CO¹³⁺ at a bond length of 0.6: bounding the mean inverse distance from the nucleus of charge 8 from both sides by a moment bootstrap

An electron moves around two fixed nuclei on the z axis: A, of charge 8, at z = −0.3, and B, of charge 6, at z = 0.3. Its distances are a from A and b from B. E is the ground-state energy. In atomic units, without the constant Coulomb energy between A and B,
  H = −∇²/2 + V, with V = −8/a − 6/b.
Take it as known from a trial state that E ≤ −42.2809. The trial state's other means are not bounds, however. The task is to bound the mean inverse distance from the nucleus of charge 8 in the exact state, without a basis set.

The configurations are |a − b| ≤ 0.6 ≤ a + b. Let c = (a² + b² − 0.36)/(2ab), the cosine of the angle between the directions to A and B. The lowest state is unique and has no nodes, so it is a function of a and b. With Δ = ∇²,
  |∇a|² = 1, |∇b|² = 1, ∇a·∇b = c, Δa = 2/a, Δb = 2/b.
The quantity to bound is the mean of O = 1/a. In the trial state, which comes from a large variational calculation, this mean is about 7.8 (computed).

Let ψ be the lowest state, ⟨X⟩ the mean of X with weight |ψ|², and g = ∇ ln ψ. For any function f, ⟨f(H − E)⟩ = 0, which after integrating by parts reads
  ⟨f|g|²/2 + f(V − E) − Δf/4⟩ = 0.
For any vector field Y, integrating by parts gives
  ⟨Y·g + div Y/2⟩ = 0,
where div(h∇v) = ∇h·∇v + hΔv. Here Y and ∇f must stay bounded near the charges, have no jumps, and grow at most like a power, so that no boundary term is left. The bootstrap keeps a few of these identities, forgets that they come from a wave function, and allows any probability distribution of the configuration and of g that satisfies them. The bound is the most extreme mean of any allowed distribution. An identity that this distribution already satisfies can't improve it alone. One that it violates may not either, if other distributions tie with it. To prove a bound, add the identities with multipliers, so that f and Y become sums. Completing the square in g gives
  ⟨f(V − E) − Δf/4 + div Y/2 − |Y|²/(2f)⟩ ≤ 0, provided that f ≥ 0.
As f ≥ 0, this stays true with E raised to −42.2809. Call the function in these brackets U. Then if O + U ≥ C everywhere, ⟨O⟩ ≥ C, and if O − U ≤ C everywhere, ⟨O⟩ ≤ C. “Proved” means that this was verified rigorously for all configurations by Bernstein subdivision. Proved bounds are rounded outwards. Limits are for ε → 0⁺, and a vanishing probability can still add to a mean that is large there. The distributions are rounded, so they meet even the kept identities only to within about 3% of their terms.

Each round scans a list of 26 simple identities (27 for the upper bound) for single additions, taking each f with its matching Y. It also looks for groups, by adding all the identities up to some degree and, if they gain, dropping the least useful in turn. It sets aside additions that gain too little, are numerically doubtful, or would bring more than 6 new identities or 14 in all. Of the rest it keeps the one with the largest estimate of ln(old gap/new gap)/(n + 1), even if another has a better bound. Here n is the number of identities added, and the gap is to the trial state's mean of O. Any other additions shown are picked afterwards, and only if their bounds are worse and don't nearly tie. The tests on the distributions also come afterwards, and play no part in the choice.

First the lower bound. Start with (1), (2) and (3):
  (1) f = 1: ⟨|g|²⟩/2 − 8⟨1/a⟩ − 6⟨1/b⟩ − E = 0.
  (2) Y = ∇a: ⟨∇a·g⟩ + ⟨1/a⟩ = 0.
  (3) Y = ∇b: ⟨∇b·g⟩ + ⟨1/b⟩ = 0.
With f = 0.125 and Y = 0.75∇b, ⟨O⟩ ≥ 3 is proved.
The allowed distribution with the smallest ⟨O⟩ is about this one (computed), which no wave function has:
  probability 0.673 at a = 0.7, b = 0.3 (on the side of B), with g = −6∇b
  probability 0.24 at a = 0.2, b = 0.8 (on the axis, on the side of A), with g = −6∇b
  probability 0.087 at a = 0.1, b = 0.5 (between A and B, on the side of A), with g = −6∇b
  probability 3.3ε at a = 0.6 + ε, b = ε (at B), with g = −6∇b

Round 1. Some of the candidate identities, tested on this distribution with E = −42.2809:
  (4) f = a²: ⟨a²|g|²⟩/2 − 3/2 − 6⟨a²/b⟩ − 8⟨a⟩ − E⟨a²⟩ = 0.
    Here the left side is 6.1 − 1.5 − 13.8 − 4.2 + 14.4 ≈ 1.0.
  (5) Y = a²∇a: ⟨a²∇a·g⟩ + 2⟨a⟩ = 0.
    Here the left side is −1.09 + 1.06 ≈ −0.03.
  (6) f = b: ⟨b|g|²⟩/2 − ⟨1/b⟩/2 − 6 − 8⟨b/a⟩ − E⟨b⟩ = 0.
    Here the left side is 7.9 − 3.0 − 6.0 − 13.5 + 18.5 ≈ 3.9.
  (7) Y = b∇a: ⟨b∇a·g⟩ + ⟨b/a⟩ + ⟨c⟩/2 = 0.
    Here the left side is −1.53 + 1.68 + 0.25 ≈ 0.40.
  (8) Y = b∇b: ⟨b∇b·g⟩ + 3/2 = 0.
    Here the left side is −2.62 + 1.50 ≈ −1.12.
  (9) Y = a²∇b: ⟨a²∇b·g⟩ + ⟨a²/b⟩ + ⟨ac⟩ = 0.
    Here the left side is −2.04 + 2.30 + 0.29 ≈ 0.55.
Adding identities to those kept so far would give (computed):
  (6), (7) and (8): ⟨O⟩ ≥ 3.8
  (4), (5) and (9): ⟨O⟩ ≥ 5.1
Keep (4), (5) and (9). Leaving one of them out would give, for example (computed):
  (4) and (5) alone: no gain (meaning under about 1% of what is left to gain)
  (4) and (9) alone: ⟨O⟩ ≥ 4.8
With f = 0.45 + 1.1a² and Y = (2.9 − 4a²)∇a + (0.2 + 14a²)∇b, ⟨O⟩ ≥ 4.9 is proved.
The allowed distribution with the smallest ⟨O⟩ is about this one (computed), which no wave function has:
  probability 0.6 at a = 0.193, b = 0.793 (on the axis, on the side of A), with g = −5.6∇a − 1.5∇b
  probability 0.29 at a = 0.165, b = 0.435 (between A and B, on the side of A), with g = −5.82∇a − 1.2∇b
  probability 0.11 at a = 0.54, b = 0.06 (between A and B, on the side of B), with g = −2.25∇a − 5.56∇b
  probability 0.04ε² at a = 1/ε + 0.6, b = 1/ε (far away, on the axis, on the side of B), with g = 3.6∇a − 12.7∇b

Round 2. Some of the candidate identities, tested on this distribution with E = −42.2809:
  (8) as above.
    Here the left side is −2.82 + 1.50 ≈ −1.32.
  (10) Y = a∇a: ⟨a∇a·g⟩ + 3/2 = 0.
    Here the left side is −0.85 + 1.50 ≈ 0.65.
  (6) as above.
    Here the left side is 13.4 − 1.6 − 6.0 − 25.9 + 25.7 ≈ 5.6.
  (11) Y = a∇b: ⟨a∇b·g⟩ + ⟨a/b⟩ + ⟨c⟩/2 = 0.
    Here the left side is −0.80 + 1.25 + 0.10 ≈ 0.55.
Adding identities to those kept so far would give (computed):
  (8): ⟨O⟩ ≥ 5.52
  (11): ⟨O⟩ ≥ 5.35
  (6) and (10): ⟨O⟩ ≥ 6.15
Keep (6) and (10). Leaving one of them out would give, for example (computed):
  (10) alone: ⟨O⟩ ≥ 5.51
  (6) alone: ⟨O⟩ ≥ 5.56
With f = 0.461 + 0.12b + 1.13a² and Y = (3.3 + 2a − 5a²)∇a + (0.23 + 14a²)∇b, ⟨O⟩ ≥ 6.07 is proved.
The allowed distribution with the smallest ⟨O⟩ is about this one (computed), which no wave function has:
  probability 0.75 at a = 0.2, b = 0.63 (on the side of A), with g = −6.02∇a − 1.4∇b
  probability 0.15 at a = 0.185, b = 0.415 (between A and B, on the side of A), with g = −6.37∇a − 1.3∇b
  probability 0.1 at a = 0.7, b = 0.34 (on the side of B), with g = −2.13∇a − 6.72∇b
  probability 1.4ε at a = ε, b = 0.6 + ε (at A), with g = −6.19∇a − 0.43∇b
  probability 0.56ε at a = 0.6 + ε, b = ε (at B), with g = −3.11∇a − 6.07∇b

Round 3. Some of the candidate identities, tested on this distribution with E = −42.2809:
  (12) Y = b²∇b: ⟨b²∇b·g⟩ + 2⟨b⟩ = 0.
    Here the left side is −0.92 + 1.14 ≈ 0.22.
  (7) as above.
    Here the left side is −3.55 + 3.59 + 0.07 ≈ 0.11.
  (13) f = a: ⟨a|g|²⟩/2 − ⟨1/a⟩/2 − 8 − 6⟨a/b⟩ − E⟨a⟩ = 0.
    Here the left side is 5.9 − 3.1 − 8.0 − 5.1 + 10.5 ≈ 0.2.
  (11) as above.
    Here the left side is −0.892 + 0.847 + 0.065 ≈ 0.020.
  (14) Y = ab∇b: ⟨ab∇b·g⟩ + 3⟨a⟩/2 + ⟨bc⟩/2 = 0.
    Here the left side is −0.434 + 0.372 + 0.050 ≈ −0.012.
Adding identities to those kept so far would give (computed):
  (12): no gain
  (7) and (13): ⟨O⟩ ≥ 6.54
  (11): no gain
  (14): no gain
Keep (7) and (13). Leaving one of them out would give, for example (computed):
  (7) alone: ⟨O⟩ ≥ 6.28
  (13) alone: ⟨O⟩ ≥ 6.39
With f = −0.118 + 1.5a + 0.31b + 0.004a² and Y = (−0.9 + 13a + 2b − 13a²)∇a + (0.24 + 13a²)∇b, ⟨O⟩ ≥ 6.5 is proved.

Round 4. Some of the candidate identities:
  (15) f = ab²: ⟨ab²|g|²⟩/2 − 3⟨a⟩/2 − ⟨b²/a⟩/2 − 6⟨ab⟩ − 8⟨b²⟩ − ⟨bc⟩ − E⟨ab²⟩ = 0.
  (16) Y = ab²∇a: ⟨ab²∇a·g⟩ + 3⟨b²⟩/2 + ⟨abc⟩ = 0.
  (17) Y = ab²∇b: ⟨ab²∇b·g⟩ + 2⟨ab⟩ + ⟨b²c⟩/2 = 0.
  (18) Y = ab∇a: ⟨ab∇a·g⟩ + 3⟨b⟩/2 + ⟨ac⟩/2 = 0.
  (19) f = a³: ⟨a³|g|²⟩/2 − 3⟨a⟩ − 6⟨a³/b⟩ − 8⟨a²⟩ − E⟨a³⟩ = 0.
  (20) Y = a³∇a: ⟨a³∇a·g⟩ + 5⟨a²⟩/2 = 0.
  (21) Y = a³∇b: ⟨a³∇b·g⟩ + ⟨a³/b⟩ + 3⟨a²c⟩/2 = 0.
Adding identities to those kept so far would give (computed):
  (15), (16) and (17): ⟨O⟩ ≥ 6.70
  (11): no gain
  (18): no gain
  (19), (20) and (21): ⟨O⟩ ≥ 6.90
Keep (19), (20) and (21). Leaving one of them out would give, for example (computed):
  (19) and (20) alone: ⟨O⟩ ≥ 6.84
With f = −0.1274 + 2a + 0.31b − 1.34a² + 2a³ and Y = (−0.71 + 14.6a + 2b − 12a² − 2a³)∇a + (0.265 + 8a² + 15a³)∇b, ⟨O⟩ ≥ 6.87 is proved.

Now the upper bound. Start with (1), (2) and (3).
With f = 0.1 and Y = 1.8∇a + 0.6∇b, ⟨O⟩ ≤ 24.6 is proved.
The allowed distribution with the largest ⟨O⟩ is about this one (computed), which no wave function has:
  probability 1 at a = 0.2, b = 0.8 (on the axis, on the side of A), with g = −18∇a − 6∇b
  probability 23ε at a = 0.6 + ε, b = ε (at B), with g = −18∇a − 6∇b
  probability 20ε at a = ε, b = 0.6 + ε (at A), with g = −18∇a − 6∇b

Round 1. Some of the candidate identities, tested on this distribution with E = −42.2809:
  (13) as above.
    Here the left side is 57.6 − 12.5 − 8.0 − 84.3 + 8.5 ≈ −38.7.
  (10) as above.
    Here the left side is −4.80 + 1.50 ≈ −3.30.
  (11) as above.
    Here the left side is −4.8 + 14.1 + 0.5 ≈ 9.8.
  (6) as above.
    Here the left side is 230 − 12 − 6 − 128 + 34 ≈ 118.
  (7) as above.
    Here the left side is −19.2 + 16.0 + 0.5 ≈ −2.7.
  (8) as above.
    Here the left side is −19.2 + 1.5 ≈ −17.7.
Adding identities to those kept so far would give (computed):
  (10), (11) and (13): ⟨O⟩ ≤ 11.6
  (6), (7) and (8): ⟨O⟩ ≤ 10.0
  (6), (7) and (10): ⟨O⟩ ≤ 9.3
Keep (6), (7) and (10). Leaving one of them out would give, for example (computed):
  (6) and (7) alone: ⟨O⟩ ≤ 12.7
  (6) and (10) alone: ⟨O⟩ ≤ 21.4
With f = 0.008 + 0.865b and Y = (0.24 − 0.35a + 8.3b)∇a + 0.552∇b, ⟨O⟩ ≤ 9.29 is proved.
The allowed distribution with the largest ⟨O⟩ is about this one (computed), which no wave function has:
  probability 0.809 at a = 0.093, b = 0.678 (on the side of A), with g = −9.82∇a − 0.93∇b
  probability 0.15 at a = 0.596, b = 0.016 (on the side of B), with g = −7.5∇a − 25.3∇b
  probability 0.023 at a = 0.598, b = 0.018 (on the side of B), with g = −7.64∇a − 23.4∇b
  probability 0.018 at a = 0.1, b = 0.7 (on the axis, on the side of A), with g = −9.8∇a − 0.9∇b
  probability 0.047ε at a = 1/ε, b = 1/ε + 0.6 (far away, on the axis, on the side of A), with g = −9.19∇a

Round 2. Some of the candidate identities, tested on this distribution with E = −42.2809:
  (4) as above.
    Here the left side tends to +∞.
  (5) as above.
    Here the left side tends to −∞.
  (9) as above.
    Here the left side tends to −∞.
  (13) as above.
    Here the left side is 37.4 − 4.6 − 8.0 − 38.8 + 9.6 ≈ −4.4.
  (11) as above.
    Here the left side is −3.57 + 6.47 + 0.34 ≈ 3.24.
  (8) as above.
    Here the left side is −5.77 + 1.50 ≈ −4.27.
  (22) f = ab: ⟨ab|g|²⟩/2 − ⟨a/b⟩/2 − ⟨b/a⟩/2 − 6⟨a⟩ − 8⟨b⟩ − ⟨c⟩/2 − E⟨ab⟩ = 0.
    Here the left side tends to +∞.
  (18) as above.
    Here the left side tends to −∞.
  (14) as above.
    Here the left side tends to −∞.
Adding identities to those kept so far would give (computed):
  (4), (5) and (9): ⟨O⟩ ≤ 8.77
  (11): ⟨O⟩ ≤ 8.98
  (11) and (13): ⟨O⟩ ≤ 8.51
  (8) and (13): ⟨O⟩ ≤ 8.46
  (14), (18) and (22): ⟨O⟩ ≤ 9.12
Keep (8) and (13). Leaving one of them out would give, for example (computed):
  (13) alone: ⟨O⟩ ≤ 8.68
  (8) alone: ⟨O⟩ ≤ 8.99
With f = 0.4313 − 0.7a + 0.972b and Y = (3.4 − 6.1a + 9b)∇a + (0.98 − 0.4b)∇b, ⟨O⟩ ≤ 8.49 is proved.
The allowed distribution with the largest ⟨O⟩ is about this one (computed), which no wave function has:
  probability 0.906 at a = 0.109, b = 0.608 (on the side of A), with g = −8.68∇a − 0.78∇b
  probability 0.064 at a = 0.535, b = 0.065 (between A and B, on the side of B), with g = −6.01∇a − 7.95∇b
  probability 0.03 at a = 0.76, b = 0.16 (on the axis, on the side of B), with g = −3.7∇a − 16.7∇b
  probability 0.022ε at a = 1/ε + 0.6, b = 1/ε (far away, on the axis, on the side of B), with g = −10.7∇a + 1.5∇b

Round 3. Some of the candidate identities, tested on this distribution with E = −42.2809:
  (15) as above.
    Here the left side tends to +∞.
  (16) as above.
    Here the left side tends to −∞.
  (17) as above.
    Here the left side tends to −∞.
  (4) as above.
    Here the left side tends to +∞.
  (5) as above.
    Here the left side tends to −∞.
  (9) as above.
    Here the left side tends to −∞.
  (11) as above.
    Here the left side is −0.950 + 0.832 + 0.057 ≈ −0.061.
  (22) as above.
    Here the left side tends to +∞.
  (18) as above.
    Here the left side tends to −∞.
  (14) as above.
    Here the left side tends to −∞.
Adding identities to those kept so far would give (computed):
  (15), (16) and (17): ⟨O⟩ ≤ 8.40
  (4), (5) and (9): ⟨O⟩ ≤ 7.99
  (11): no gain
  (14), (18) and (22): ⟨O⟩ ≤ 8.38
Keep (4), (5) and (9). Leaving one of them out would give, for example (computed):
  (4) and (9) alone: ⟨O⟩ ≤ 8.18
  (4) and (5) alone: ⟨O⟩ ≤ 8.04
With f = 0.9418 − 2.6a + 0.366b + 1.74a² and Y = (6.607 − 19.47a + 4b + 14a²)∇a + (0.69 − 0.36b − 1.2a²)∇b, ⟨O⟩ ≤ 8.01 is proved.
The allowed distribution with the largest ⟨O⟩ is about this one (computed), which no wave function has:
  probability 0.686 at a = 0.171, b = 0.562 (on the side of A), with g = −7.87∇a − 0.6∇b
  probability 0.16 at a = 0.044, b = 0.644 (on the axis, on the side of A), with g = −7.83∇a − 0.43∇b
  probability 0.11 at a = 0.44, b = 0.88 (on the side of A), with g = −9.35∇a − 0.31∇b
  probability 0.04 at a = 0.27, b = 0.33 (between A and B, on the side of A), with g = −7.57∇a − 0.99∇b
  probability 0.004 at a = 0.58, b = 0.02 (between A and B, on the side of B), with g = −3.93∇a − 10.6∇b

Round 4. Some of the candidate identities, tested on this distribution with E = −42.2809:
  (23) f = b²: ⟨b²|g|²⟩/2 − 3/2 − 8⟨b²/a⟩ − 6⟨b⟩ − E⟨b²⟩ = 0.
    Here the left side is 12.9 − 1.5 − 23.9 − 3.6 + 15.8 ≈ −0.3.
  (24) Y = b²∇a: ⟨b²∇a·g⟩ + ⟨b²/a⟩ + ⟨bc⟩ = 0.
    Here the left side is −3.09 + 2.98 + 0.14 ≈ 0.03.
  (12) as above.
    Here the left side is −1.17 + 1.20 ≈ 0.03.
  (14) as above.
    Here the left side is −0.339 + 0.279 + 0.068 ≈ 0.008.
  (11) as above.
    Here the left side is −0.372 + 0.423 + 0.075 ≈ 0.126.
Adding identities to those kept so far would give (computed):
  (12), (23) and (24): ⟨O⟩ ≤ 7.985
  (14): no gain
  (11): ⟨O⟩ ≤ 7.894
Keep (11). With f = 1.17985 − 2.6a + 0.52b + 1.26a² and Y = (9.003 − 19.97a + 4.4b + 9a²)∇a + (0.587 + 1.9a − 0.2b − 2.2a²)∇b, ⟨O⟩ ≤ 7.898 is proved.

Together, 6.87 ≤ ⟨O⟩ ≤ 7.898.